Sum-rule bounds on the π polarizability of 4-borylphenol

4-Borylphenol, C₆H₇BO, is the planar ring C(OH)–CH–CH–C(BH₂)–CH–CH, numbered 1 to 6 in that order, with O7 on C1 and B8 on C4. The ring atoms lie on a circle in the yz plane, with z pointing from its centre to C1 and numbers increasing from +z towards +y, and outside bonds are radial (120° angles within substituents, O–H turned towards the next ring atom). It has C1–C2 = 1.41, C2–C3 = 1.39, C3–C4 = 1.42, C4–C5 = 1.42, C5–C6 = 1.39, C6–C1 = 1.40, C1–O7 = 1.34, C4–B8 = 1.54, O–H = 0.97, C–H = 1.09 and B–H = 1.19 Å. Ĥ is the Coulomb Hamiltonian of 8 π electrons (48 more are frozen) in 8 orbitals: π₁² π₂² π₃² π₄² of Hartree–Fock (RHF) in cc-pVDZ, and the 4 virtual π combinations closest to the STO-3G space. Its rounded integrals define a finite-basis problem, not the continuum one. Energies are in Eh, with totals counted from E(RHF) = −330.844 Eh. The Fock levels are π₁ −0.601 (66% on O7), π₂ −0.481 (20% on C4), π₃ −0.347 (28% on C2), π₄ −0.318 (32% on C4), π₅ 0.159 (46% on B8), π₆ 0.237 (28% on C3), π₇ 0.316 (39% on B8) and π₈ 0.476 (24% on C4). Percentages are uncertified weights of orbitals on atoms and, below, of vectors in excitations i → a of the RHF determinant (only the largest are listed).

ψ is the lowest of 1764 ¹A′ states (in Cs). An excited state n, at ω above it, has strength s = |⟨n|Z|ψ⟩|², where Z sums the electrons' coordinates. Bound α_zz = 2Σs/ω, and likewise α_yy, in atomic units, from the sums m_k = Σsωᵏ, which are expectation values in ψ, and a sharp floor under ω. Bounds are rounded outwards. Widths are taken from the printed bounds; other table entries, intermediate steps and diagnostics use unrounded values.

Z takes ψ into 1763 excited ¹A′ states, as 59% π₄ → π₅ and 27% π₃ → π₆. The lowest (42% π₃ → π₅) has ω ≥ Δ = 0.231. Both ψ and Δ come from an untimed diagonalization, and are then verified. The sums are m₀ = 7.49359, m₁ = 2.67136, m₂ = 1.02070 and m₃ = 0.430670. Putting every ω at Δ gives Unsöld's α_zz ≤ 2m₀/Δ = 14.987/0.231 ≈ 64.9. The mean is a₁ = m₁/m₀ = 0.35649, so by convexity α_zz ≥ 14.987/0.35649 ≈ 42.0. With the variance b₁² = m₂/m₀ − a₁² ≈ 0.00913, the worst case is a 2×2 matrix with elements a₁, b₁ and a* that has one level at Δ. That needs a* = 0.231 + 0.00913/(0.35649 − 0.231) ≈ 0.304, so α_zz ≤ 14.987/(0.35649 − 0.00913/0.3037) ≈ 46.0. From m₃ the true element is a₂ ≈ 0.6203, and 14.987/(0.35649 − 0.00913/0.6203) ≈ 43.85 is a lower bound again. In general the sums through m_2k fix k Lanczos steps, and α_zz = 2m₀/(a₁ − b₁²/(a₂ − b₂²/…)). As the derivatives of 1/ω alternate in sign, this is too low when cut off after a_k (Gauss), and too high when closed by the a* that puts a pole at Δ (Radau):
k | a_k | b_k | a* | α_zz ≥ | ≤ | width/middle
1 | 0.3565 | 0.09553 | 0.3037 | 42.0 | 46.0 | 9.1%
2 | 0.6203 | 0.3086 | 0.5319 | 43.85 | 44.64 | 1.8%
3 | 0.9711 | 0.4293 | 0.6507 | 44.20 | 44.41 | 0.47%
4 | 1.387 | 0.4549 | 0.5118 | 44.278 | 44.317 | 0.088%
5 | 1.367 | 0.5959 | 0.6462 | 44.2892 | 44.2983 | 0.021%

The 5 steps take 19 ms. At k = 2, Gauss puts the rounded strengths 6.781 at 0.326 and 0.712 at 0.651, and Radau 1.650 at 0.231, 5.709 at 0.380 and 0.134 at 0.898. The uncertified spectrum's main lines are 3.81 at 0.285 (83% π₄ → π₅), 1.19 at 0.394 (46% π₃ → π₆) and 1.81 at 0.425 (38% π₃ → π₆). Radau's pole at Δ gives 32% of its bound, but the real level only 0.012% of α_zz. The upper side has 43% of the unrounded slack. The oscillator strengths sum to 2m₁ = 5.34, against 8 active electrons.

Y takes ψ into 1763 excited ¹A′ states, as 43% π₄ → π₆, 25% π₃ → π₅ and 20% π₃ → π₇. The lowest (42% π₃ → π₅) has ω ≥ Δ = 0.231. Here m₀ = 4.284, so α_yy ≤ 8.567/0.231 ≈ 37.1, and then:
k | a_k | b_k | a* | α_yy ≥ | ≤ | width/middle
1 | 0.4288 | 0.09048 | 0.2724 | 19.9 | 21.5 | 7.7%
2 | 0.7458 | 0.2964 | 0.4166 | 20.50 | 20.73 | 1.1%
3 | 0.8981 | 0.3800 | 0.5309 | 20.587 | 20.632 | 0.22%

By each table's last row, the difference α_zz − α_yy lies in [23.6572, 23.7113], and its sign is settled at k = 1. At a frequency ν < 0.231, 2/ω becomes 1/(ω − ν) + 1/(ω + ν). At k = 5, the ν² coefficient of α_zz lies in [433.2, 435.5], and α_zz(ν) in:
ν | k = 1 | k = 2 | k = 5
0.069 | [43.6, 48.9] | [45.8, 47.1] | [46.464, 46.488]
0.14 | [49.7, 62.4] | [53.4, 57.7] | [55.10, 55.29]
0.21 | [64.3, 166.3] | [73.8, 125.9] | [82.1, 89.0]